Lehmann's bounds on four ¹Σ⁺ levels of BH₃⁶⁺ (line, R = 1.25 bohr)

Two electrons move in the continuum around fixed nuclei: B, H(1), H(2) and H(3) lie on a line in that order, with spacing R, where R = 1.25. In atomic units Ĥ = h₁ + h₂ + 1/r₁₂, with h = −∇²/2 − 5/r_B − 1/r_H(1) − 1/r_H(2) − 1/r_H(3). Energies omit the nuclear repulsion, 2·1/1.25 + 5/1.25 + 1/2.5 + 5/2.5 + 5/3.75 ≈ 9.333. The point group is C∞v, of whose rotations about the z axis only multiples of 45° are used to sort the states. In the sector ¹Σ⁺ (totally symmetric), the levels are E₀ ≤ E₁ ≤ …, with each multiplet counted once. Enclose the lowest few together.

Energy bounds are rounded outwards (lower ones and ρ down, upper ones up), and certified gaps are rounded up. Heights above E₀ and their percentages come from the printed bounds.

The states of h below −1.95 are counted by the eigenvalues above 1 of its Birman–Schwinger kernel. Expanding that in 1540 Sturmians, with a bound on the rest, shows that eigenvalue number 19 is at most 0.969, so there are only 18: 8×σ + 4×π + δ. Gaussian orbitals |i⟩ approximate those, and 7×σ + 3×π + δ more allow for correlation. Bounds on their residuals prove h ≥ Σ eᵢ|i⟩⟨i| − 1.95(1 − P), where P projects on all 33. These are the main ones used below, with their radius about the centre of charge, their mean inverse distance from each kind of centre (which shows where they sit) and their e:

orbital | √⟨r²⟩ | ⟨1/r_B⟩ | ⟨1/r_H(1)⟩ | ⟨1/r_H(2)⟩ | ⟨1/r_H(3)⟩ | e
1σ | 0.994 | 5.00 | 0.80 | 0.40 | 0.27 | −13.972
2σ | 0.894 | 1.14 | 1.54 | 0.64 | 0.35 | −5.336
3σ | 1.78 | 1.30 | 0.55 | 0.33 | 0.23 | −4.213
4σ | 1.7 | 0.64 | 0.85 | 1.28 | 0.67 | −3.773
5σ | 2.2 | 0.60 | 0.86 | 0.69 | 0.76 | −2.862
6σ | 2.3 | 0.57 | 0.60 | 0.52 | 0.56 | −2.575
7σ | 3.1 | 0.61 | 0.36 | 0.26 | 0.20 | −2.154

Without repulsion a configuration has its bare energy, the sum of its e. A state with an electron outside P is only known to lie above −13.972 − 1.95 = −15.922, a ceiling on every bound from these orbitals. Bazley's projection restores part of the repulsion: by Cauchy–Schwarz, 1/r₁₂ is at least the operator that is (Q r₁₂ Q)⁻¹ on a set Q of configurations and 0 elsewhere, so that replacement lowers every level.

Alone in Q, a configuration is lifted by 1/⟨r₁₂⟩, which is less than its true ⟨1/r₁₂⟩, while the others stay at their bare energies. The lowest few are:

sector | configuration | bare | ⟨r₁₂⟩ | bare + 1/⟨r₁₂⟩ | ⟨1/r₁₂⟩
¹Σ⁺ | (1σ)² | −13.972 − 13.972 = −27.944 | 0.4378 | −25.66 | 3.12
¹Σ⁺ | 1σ 2σ | −13.972 − 5.336 = −19.308 | 1.180 | −18.46 | 1.14
¹Σ⁺ | 1σ 3σ | −13.972 − 4.213 = −18.185 | 1.113 | −17.29 | 1.26
¹Σ⁺ | 1σ 4σ | −13.972 − 3.773 = −17.745 | 2.257 | −17.30 | 0.633
¹Σ⁺ | 1σ 5σ | −13.972 − 2.862 = −16.834 | 2.410 | −16.42 | 0.609
¹Σ⁺ | 1σ 6σ | −13.972 − 2.575 = −16.547 | 2.461 | −16.14 | 0.561
¹Σ⁺ | 1σ 7σ | −13.972 − 2.154 = −16.126 | 2.372 | −15.70 | 0.595

That projection supplies a ρ ≤ Eₙ. Take the lowest n Ritz functions ψ of K correlated Gaussians, with upper bounds λ and residuals r = (Ĥ − λ)ψ. If their matrix of (Ĥ − x)(Ĥ − ρ) has k negative eigenvalues, then at least k levels lie between x and ρ, so Eₙ₋ₖ > x. That is Lehmann's bound. Even with half its kinetic energy, h is certified to stay above −30. So with T the electrons' kinetic energy and any s > 0, Ĥ + c ≥ (T + s)/2 for c = 60 + s/2. Dividing the product by Ĥ + c gives a weighted bound, in which (ρ + c)μ takes the place of ‖r‖² when x is near λ, for a certified μ ≥ 2⟨r|(T + s)⁻¹|r⟩. For comparison, "one by one" estimates the gap from applying that to single functions from the top down, each taking as its ρ the better of the result for the level above and Bazley's bound on it.

¹Σ⁺ has 15·16/2 (σ⊗σ) + 7·8/2 (π⊗π) + 2·3/2 (δ⊗δ) = 151 configurations. With Q made from the lowest orbitals:

orbitals | size of Q | E₀ ≥ | E₁ ≥ | E₂ ≥ | E₃ ≥ | E₄ ≥
1 | 1 | −25.660 | −19.308 | −18.185 | −17.745 | −16.834
2 | 3 | −25.636 | −18.446 | −18.185 | −17.745 | −16.834
4 | 4 | −25.631 | −18.444 | −18.185 | −17.745 | −16.834
5 | 7 | −25.592 | −18.441 | −17.745 | −17.250 | −16.834
8 | 13 | −25.581 | −18.411 | −17.258 | −17.244 | −16.834
12 | 25 | −25.571 | −18.392 | −17.247 | −17.215 | −16.344
18 | 47 | −25.559 | −18.390 | −17.227 | −17.200 | −16.328
25 | 84 | −25.484 | −18.359 | −17.196 | −17.150 | −16.291
33 | 151 | −25.181 | −18.313 | −17.168 | −17.081 | −16.265

Take n = 4, ρ = −16.265, s = 20 and c = 70. In brackets is each Ritz value's gap to its weighted lower bound, with both rounded outwards:

K | λ₀ | λ₁ | λ₂ | λ₃ | seconds
8 | −24.500 (32.072) | −17.769 (36.007) | −16.638 (20.380) | −16.540 (13.366) | 0.3
16 | −24.927 (7.400) | −18.155 (11.722) | −16.959 (8.655) | −16.891 (4.945) | 0.6
32 | −24.961 (0.181) | −18.258 (3.125) | −17.095 (2.550) | −17.025 (2.055) | 1.4
64 | −24.971 (0.025) | −18.285 (0.207) | −17.144 (0.770) | −17.045 (0.414) | 4.4
128 | −24.9725 (0.0030) | −18.289 (0.023) | −17.151 (0.079) | −17.048 (0.045) | 13
256 | −24.97272 (0.00045) | −18.2896 (0.0032) | −17.151 (0.012) | −17.0482 (0.0054) | 47

At K = 256, the certified gaps compare with the estimates from the matrix's diagonal alone:

level | ‖r‖²/(ρ − λ) | unweighted gap | μ(ρ + c)/(ρ − λ) | weighted gap | one by one
E₀ | 9.14/8.70772 ≈ 1.0 | 1.3 | 7.04×10⁻⁵·53.735/8.70772 ≈ 0.00043 | 0.00045 | 0.00055
E₁ | 5.79/2.0246 ≈ 2.9 | 6.1 | 0.000116·53.735/2.0246 ≈ 0.0031 | 0.0032 | 0.0055
E₂ | 5.46/0.886 ≈ 6.2 | 6.2 | 0.000182·53.735/0.886 ≈ 0.011 | 0.012 | 0.099
E₃ | 5.81/0.7832 ≈ 7.4 | 4.1 | 7.71×10⁻⁵·53.735/0.7832 ≈ 0.0053 | 0.0054 | 0.0053

level | leading configurations (uncertified) | best enclosure | height above E₀
E₀ | (1σ)² 98% | [−24.97317, −24.97272] | —
E₁ | 1σ 2σ 93%, 1σ 4σ 5% | [−18.2928, −18.2896] | [6.67992, 6.68357] (±0.027%)
E₂ | 1σ 4σ 87%, 1σ 5σ 6% | [−17.163, −17.151] | [7.80972, 7.82217] (±0.080%)
E₃ | 1σ 3σ 94% | [−17.0536, −17.0482] | [7.91912, 7.92497] (±0.037%)